Weighted Anderson clusters for a spin-½ Heisenberg strip with two sites, two hexagons and one octagon per cell

Each cell n ∈ ℤ has spins aₙ and bₙ of length ½ (ħ = 1), and

H = Σₙ [aₙ·bₙ + aₙ·bₙ₊₁ + 0.25 bₙ·aₙ₊₂].

Bound the ground-state energy per cell, e, by sharing each coupling among its copies in a finite cluster, equally and then optimally.

Gaps and percentage ranges come from the printed, rounded bounds, and the ranges are rounded outwards (lower ends down, upper ends up).

If the translates of K add up to H, then e is at least K's lowest level. All bounds are verified and rounded outwards. On the consecutive sites a₁, b₁, a₂, b₂, a₃ (written a₁…a₃), equal shares give

K = (1/2) (a₁·b₁ + a₂·b₂) + a₁·b₂ + (1/4) b₁·a₃.

The sectors of K begin at −1.0713 for total spin ½ (5 multiplets), −0.751 for 3/2 (4) and 0.5625 for 5/2 (1). So e ≥ −1.072.

On a₁…a₄, equal shares give

K = (1/3) (a₁·b₁ + a₂·b₂ + a₃·b₃) + (1/2) (a₁·b₂ + a₂·b₃) + (1/8) (b₁·a₃ + b₂·a₄).

The sectors of K begin at −1.0163 for total spin ½ (14 multiplets), −0.844 for 3/2 (14), −0.244 for 5/2 (6) and 0.5625 for 7/2 (1). So e ≥ −1.017.

The lowest multiplet has ⟨a₁·b₁⟩ = −0.45, ⟨a₂·b₂⟩ = −0.34 and ⟨a₃·b₃⟩ = −0.43; ⟨a₁·b₂⟩ = −0.518 and ⟨a₂·b₃⟩ = −0.540; ⟨b₁·a₃⟩ = −0.44 and ⟨b₂·a₄⟩ = −0.18. To first order, moving part of a positive coupling to a copy with a higher mean raises the level. Optimizing and rounding gives

K = 0.1 a₁·b₁ + 0.7 a₂·b₂ + 0.2 a₃·b₃ + 0.6 a₁·b₂ + 0.4 a₂·b₃ + 0.25 b₂·a₄.

The sectors of K begin at −0.973 for total spin ½, −0.926 for 3/2, −0.572 for 5/2 and 0.5625 for 7/2. So e ≥ −0.973. This cluster's −0.972 in the table below uses the shares before rounding.

Matrix-product states of bond dimension χ give e ≤ −0.837 (χ = 2), −0.897 (χ = 4), −0.918 (χ = 8), −0.919 (χ = 16) and −0.920 (χ = 32 to 48). For 12 of the 20 clusters tried, picked by their results, the table has the lower bound with equal shares, that level's total spin, and the bound with optimized shares. A gap is the distance to −0.920 as a fraction of |e| ≈ 0.920.

cluster | spins | states | equal shares | total spin | gap | optimized | gap | time
a₁…a₃ | 5 | 32 | −1.072 | ½ | 17% | −1.070 | 16% | 0.01 s
a₁…b₃ | 6 | 64 | −1.071 | 0 | 16% | −1.068 | 16% | 0.02 s
a₁…a₄ | 7 | 128 | −1.017 | ½ | 11% | −0.972 | 5.7% | 0.06 s
b₁…a₅ | 8 | 256 | −1.006 | 0 | 9.3% | −0.968 | 5.2% | 0.1 s
a₁…a₅ | 9 | 512 | −0.987 | ½ | 7.3% | −0.952 | 3.5% | 0.2 s
a₁…b₅ | 10 | 1024 | −0.981 | 0 | 6.6% | −0.949 | 3.2% | 0.3 s
a₁…a₆ | 11 | 2048 | −0.970 | ½ | 5.4% | −0.941 | 2.3% | 0.5 s
b₁…b₆ | 11 | 2048 | −0.970 | ½ | 5.4% | −0.941 | 2.3% | 0.5 s
a₁…b₆ | 12 | 4096 | −0.968 | 0 | 5.2% | −0.938 | 2.0% | 2 s
a₁…a₇ | 13 | 8192 | −0.961 | ½ | 4.5% | −0.934 | 1.5% | 2 s
a₁…b₇ | 14 | 16384 | −0.961 | 0 | 4.5% | −0.932 | 1.3% | 6 s
b₁…a₈ | 14 | 16384 | −0.958 | 0 | 4.1% | −0.933 | 1.4% | 7 s

So −0.932 ≤ e ≤ −0.920. The lower bound comes from the row a₁…b₇, by a separate certificate that is not printed. Optimized, a₁…a₅ already beats the −0.958 of 14 spins with equal shares. On b₁…b₆ optimizing gains 0.029. With the rest kept equal, reweighting aₙ·bₙ and aₙ·bₙ₊₁ alone recovers 98% of the unrounded gain; bₙ·aₙ₊₂ alone, 3% (separate gains need not add up).

On a₁…b₇, the rounded shares below, listed from left to right, prove e ≥ −0.933. This cluster's −0.932 in the table above uses the shares before rounding. At the optimum, some state of the lowest level gives all copies of a term one mean. The means are uncertified.

term | copies' means at equal shares | new shares | common mean at the optimum | trial state
aₙ·bₙ | −0.57, −0.44, −0.40, −0.41, −0.40, −0.44, −0.57 | 0, 0.1, 0.24, 0.32, 0.24, 0.09, 0.01 | −0.457 | −0.493
aₙ·bₙ₊₁ | −0.40, −0.47, −0.45, −0.45, −0.47, −0.40 | 0.05, 0.16, 0.29, 0.28, 0.17, 0.05 | −0.429 | −0.386
bₙ·aₙ₊₂ | −0.24, −0.21, −0.18, −0.21, −0.24 | 0.03, 0.06, 0.07, 0.06, 0.03 | −0.183 | −0.164

The classical energy is −0.5625, so fluctuations deepen it by 63.5 to 65.7%. Linear spin-wave theory gives −0.8708, above [−0.932, −0.920].

With coupling J on bₙ·aₙ₊₂, the cluster a₁…a₄ has these rounded best shares. The upper bounds use χ ≤ 16.

J | equal-share bound | shares of aₙ·bₙ | aₙ·bₙ₊₁ | bₙ·aₙ₊₂ | e ≥ | e ≤
0.125 | −0.982 | 0.1, 0.7, 0.2 | 0.5, 0.5 | −0.05, 0.175 | −0.941 | −0.901
0.375 | −1.059 | 0.1, 0.7, 0.2 | 0.6, 0.4 | 0, 0.375 | −1.009 | −0.941
0.5 | −1.107 | 0.1, 0.8, 0.1 | 0.7, 0.3 | 0, 0.5 | −1.052 | −0.966
0.75 | −1.221 | 0.1, 0.8, 0.1 | 0.8, 0.2 | 0, 0.75 | −1.147 | −1.027